A one-dimensional cluster A₃B₂ with contact forces

The real line holds three bosons A of mass 9 and two bosons B of mass 4. H = Σpᵢ²/2mᵢ + Σgᵢⱼδ(xᵢ − xⱼ) over ten pairs (ħ = 1), where g(AA) = 1, g(AB) = −4 and g(BB) = 2. Is A₃B₂ stable, and where is the bottom E of its spectrum?

Decimal bounds, including those on the margin of stability, are rounded outwards (lower ones down, upper ones up). Percentages come from the printed bounds.

A pair of reduced mass μ has the cusp exp(−κ|x|), with κ = −μg: κ(AA) = −1 × 9/2 = −9/2, κ(AB) = 4 × 36/13 = 144/13 and κ(BB) = −2 × 2 = −4. So AB is bound at −½ × 144/13 × 4 = −288/13.

Hall–Post: the internal kinetic energy is the sum of the pairs' relative ones with weights (mᵢ + mⱼ)/35, and each weight divides that pair's energy. Dropping the AA and BB repulsion leaves E ≥ −6 × (288/13)/(13/35) = −60480/169 ≥ −357.8699.

Barta: E is at least the least Hψ/ψ of any positive ψ. The product ψ of the ten cusps cancels every δ, and decays in each gap at the rate a = Σκ of the pairs spanning it. With vᵢ = −∂ᵢ ln ψ/mᵢ, the six orderings up to reflection have
ordering | a | v | Hψ/ψ = −Σ½mv² | probability, rounded to sum to 1
AAABB | 171/13, 459/13, 864/13, 380/13 | −19/13, −32/13, −45/13, 121/13, 95/13 | −3249/338 − 4608/169 − 18225/338 − 29282/169 − 18050/169 = −62677/169 | 0.0400
AABAB | 171/13, 459/13, 263/13, 380/13 | −19/13, −32/13, 49/13, −1, 95/13 | −3249/338 − 4608/169 − 4802/169 − 9/2 − 18050/169 = −29845/169 | 0.1315
AABBA | 171/13, 459/13, 263/13, 171/13 | −19/13, −32/13, 49/13, 23/13, 19/13 | −3249/338 − 4608/169 − 4802/169 − 1058/169 − 3249/338 = −13717/169 | 0.2923
ABAAB | 171/13, 263/13, 263/13, 380/13 | −19/13, −23/13, 0, −1, 95/13 | −3249/338 − 1058/169 − 9/2 − 18050/169 = −21493/169 | 0.2295
ABABA | 171/13, 263/13, 263/13, 171/13 | −19/13, −23/13, 0, 23/13, 19/13 | −3249/338 − 1058/169 − 1058/169 − 3249/338 = −5365/169 | 0.2550
BAAAB | 380/13, 263/13, 263/13, 380/13 | −95/13, 1, 0, −1, 95/13 | −18050/169 − 9/2 − 9/2 − 18050/169 = −37621/169 | 0.0517
The least value, in AAABB, proves E ≥ −62677/169 ≥ −370.8699. The probabilities go as 1/Πa, halved for ABABA and BAAAB with no separate mirror image, and averaging with their unrounded values gives E ≤ −110.5760.

The v need not be a gradient. Squaring ∂ᵢ + mᵢvᵢ proves E ≥ −max Σ½mv² whenever the separation speeds of two neighbours, before and after their exchange, add up to at least −2g: −2 for AA, 8 for AB and −4 for BB. The optimum rounds to this, with v reversed and negated in mirror images.
ordering | v | Σ½mv²
AAABB | −0.5, −1.5, −2.5, 6.07, 4.07 | 146.1946
AABAB | −1.9, −2.9, 1.78, 1.21, 6.29 | 146.14345
AABBA | −2.17, −3.17, 2.81, 0.81, 3.73 | 146.12255
ABAAB | −3.27, −2.13, 1.19, 0.19, 6.41 | 145.90295
ABABA | −3.8, −2.02, 0, 2.02, 3.8 | 146.2816
BAAAB | −5.86, 1, 0, −1, 5.86 | 146.3584
In ABAAB, for instance, AB has 1.14 + 6.86 = 8 with BAAAB, BA has 3.32 + 4.68 = 8 with AABAB, AA has 2 × (−1) = −2 and AB has 6.22 + 1.78 = 8 with ABABA. Hence E ≥ −146.3584.

For an upper bound, let the rate in a gap depend freely on the two groups that it separates: a = 22.7 for A–A₂B₂, 25.7 for B–A₃B, 41.3 for A₂–AB₂, 29.2 for AB–A₂B and 55.4 for B₂–A₃.
ordering | probability, rounded to sum to 1 | v | Σ½mv² | contacts Σga
AAABB | 0.0958 | −227/90, −31/15, −47/30, 7.425, 6.425 | 251.7 | 22.7 + 41.3 − 221.6 + 51.4 = −106.2
AABAB | 0.1819 | −227/90, −31/15, 3.025, 7/18, 6.425 | 149.4 | 22.7 − 165.2 − 116.8 − 102.8 = −362.1
AABBA | 0.2059 | −227/90, −31/15, 3.025, 1.625, 227/90 | 100.1 | 22.7 − 165.2 + 58.4 − 90.8 = −174.9
ABAAB | 0.2572 | −227/90, −1.625, 0, 7/18, 6.425 | 117.2 | −90.8 − 116.8 + 29.2 − 102.8 = −281.2
ABABA | 0.1456 | −227/90, −1.625, 0, 1.625, 227/90 | 67.82 | −90.8 − 116.8 − 116.8 − 90.8 = −415.2
BAAAB | 0.1136 | −6.425, −7/18, 0, 7/18, 6.425 | 166.5 | −102.8 + 29.2 + 29.2 − 102.8 = −147.2
The unrounded entries give E ≤ −130.7284, and sums of 3, 8 and 24 such functions, with identical particles told apart and then symmetrized, give −133.3542, −134.3112 and −135.3229 (6.8 s).

Against E ≤ −135.3229, relative gaps are 164% for Hall–Post, 174% for Barta and 8.0% for the unrounded v, whose bound is −146.1372 (20 ms). Dropping the AA repulsion lowers that to −173.284. Dropping the BB repulsion lowers that to −165.724. Uncertified, the optimum's multipliers (and the trial state) give probability 0.231 (0.255) to ABAAB, 0.203 (0.204) to AABAB and 0.152 (0.180) to AABBA, the trial state's three likeliest orderings, while ⟨δ⟩ is 7.01 (9.07) for AA, 13.77 (13.10) for AB and 8.56 (8.47) for BB.

The same bound on the fragments gives thresholds of at least −89.3868 for A + A₂B₂, at least −70.7319 for B + A₃B, at least −68.9768 for AB + A₂B, at least −37.1096 for A₂ + AB₂ and 0 for B₂ + A₃. So A₃B₂ is stable, by at least 45.9361, or about 34% of |E|.